Magnetization steps of spins 1 on an 11-site fragment of the kagome lattice

All 11 sites have spin s = 1. H = Σ J Sᵢ·Sⱼ over 14 bonds:
J = 1 on 1–2, 1–7, 2–3, 2–7, 3–4, 3–8, 4–5, 4–8, 5–6, 5–9, 6–9, 8–10, 8–11, 10–11
Bound the lowest energy E(S) of each total spin. With M the total Sᶻ, which M are provably the ground state's in H − hM?

Bounds on E(S) are rounded outwards (lower ones down, upper ones up), and the largest ε is rounded up. Gaps, steps and percentages come from the printed numbers.

The polarized state has E(11) = 14×1 = 14. A magnon Σ uᵢS⁻ᵢ lowers this by ε if εuᵢ = Σⱼ J sⱼ(uᵢ − uⱼ). Here Σⱼ J sⱼ is 2 on {1,6,7,9,10,11}, 3 on {2,3,4,5} and 4 on {8}, which leads to ε(ε − 3)⁴(ε² − 5ε + 1)(ε⁴ − 11ε³ + 38ε² − 43ε + 11) = 0. The largest ε is the top root of ε⁴ − 11ε³ + 38ε² − 43ε + 11, just under 5.2263. With each spin split into 2s spins 1/2, magnons are bosons whose hard cores and SᶻSᶻ repulsion (J > 0) only raise the energy, so E(11 − k) ≥ 14 − 5.2263k, and ε is the saturation field.

For S = 5, split H − 2M into solvable pieces, whose minima add up to a lower bound. S(A) sums the spins on the sites A, and a ⊗ b → c gives the sizes of two spins and of their sum. M′ is a piece's own M:
  S₃·S₄ − 2M′ is least at 1 ⊗ 1 → 1: −1 − 2×1 = −3
  S₃·S(2,8) is least at 1 ⊗ 2 → 1: −3; likewise S₄·S(5,8)
  0.5 S(1,2,7)² − 2M′ is least at spin 1: 0.5×2 − 2×1 = −1; likewise S(5,6,9)²
  0.5 S(8,10,11)² − 2M′ is least at spin 1: 0.5×2 − 2×1 = −1
The pieces' fields total 2 on every site. Subtract the squares' s(s+1) terms, 9. The sum is −3 − 2×3 − 2×1 − 1 − 9 = −21, so at M = S, E(S) ≥ −21 + 2S.

A moment bound minimizes ⟨H⟩ requiring only ⟨O†O⟩ ≥ 0 for spin polynomials O of a given degree (at degree 3, scalars and vectors on connected sites), and that S² acts as S(S+1) in the moments used. From degree 2 it also uses two facts about a sector's lowest state: ⟨[H, Sᵢ·Sⱼ×Sₖ]⟩ = 0, and ⟨[O, [H, O]]⟩ ≥ 0 for O = Σ c Sᵢ·Sⱼ. At S = 5 the sizes are 18 (<0.1 s), 326 (0.2 s) and 744 (0.5 s) moments. Certified bounds on E(S), with the pieces retuned for each S:
S | multiplets | magnons ≥ | pieces ≥ | degree 1 ≥ | degree 2 ≥ | degree 3 ≥ | trial ≤
10 | 10 | 8.773 | 8.250 | −0.218 | 8.670 | 8.773 | 8.774
9 | 55 | 3.547 | 3.333 | −4.230 | 4.076 | 4.349 | 4.407
8 | 209 | −1.679 | −1.334 | −7.806 | 0.055 | 0.289 | 0.362
7 | 605 | −6.906 | −5.000 | −10.932 | −3.474 | −3.272 | −3.212
6 | 1397 | −12.132 | −8.000 | −12.792 | −6.541 | −6.251 | −6.153
5 | 2640 | −17.358 | −11.000 | −13.937 | −9.093 | −9.030 | −9.018
4 | 4125 | −22.585 | −13.000 | −14.832 | −10.492 | −10.248 | −10.090
3 | 5313 | −27.811 | −14.000 | −15.475 | −11.559 | −11.291 | −11.134
2 | 5500 | −33.037 | −15.000 | −15.867 | −12.331 | −12.160 | −12.108
1 | 4213 | −38.263 | −16.000 | −16.001 | −12.810 | −12.590 | −12.538
0 | 1585 | −43.490 | −16.000 | −15.751 | −12.968 | −12.612 | −12.588

Relative to the spectrum's width, about 14 + 12.588 = 26.588, the worst gaps to the trial energies are 116% for magnons (at S = 0), 13% for pieces (at S = 1), 34% for degree 1 (at S = 10), 1.6% for degree 2 (at S = 3) and 0.59% for degree 3 (at S = 4).

M = S is lowest wherever its trial energy − hS is below the lower bound − hS′ of every other spin S′. That proves these steps below saturation:
  M = 1 between h = −12.538 + 12.612 = 0.074 and −12.16 + 12.538 = 0.378
  M = 2 between h = −12.108 + 12.59 = 0.482 and −11.291 + 12.108 = 0.817
  M = 5 between h = −9.018 + 10.248 = 1.23 and −6.251 + 9.018 = 2.767
  M = 6 between h = −6.153 + 9.03 = 2.877 and −3.272 + 6.153 = 2.881
  M = 7 between h = −3.212 + 6.251 = 3.039 and 0.289 + 3.212 = 3.501
  M = 8 between h = 0.362 + 3.272 = 3.634 and 4.349 − 0.362 = 3.987
  M = 9 between h = 4.407 − 0.289 = 4.118 and 8.773 − 4.407 = 4.366
  M = 10 between h = 8.774 − 4.349 = 4.425 and 14 − 8.774 = 5.226
The widest of these, at 5/11 of the full M, spans 29% of the saturation field. The table leaves M = 0, 3 and 4 undecided.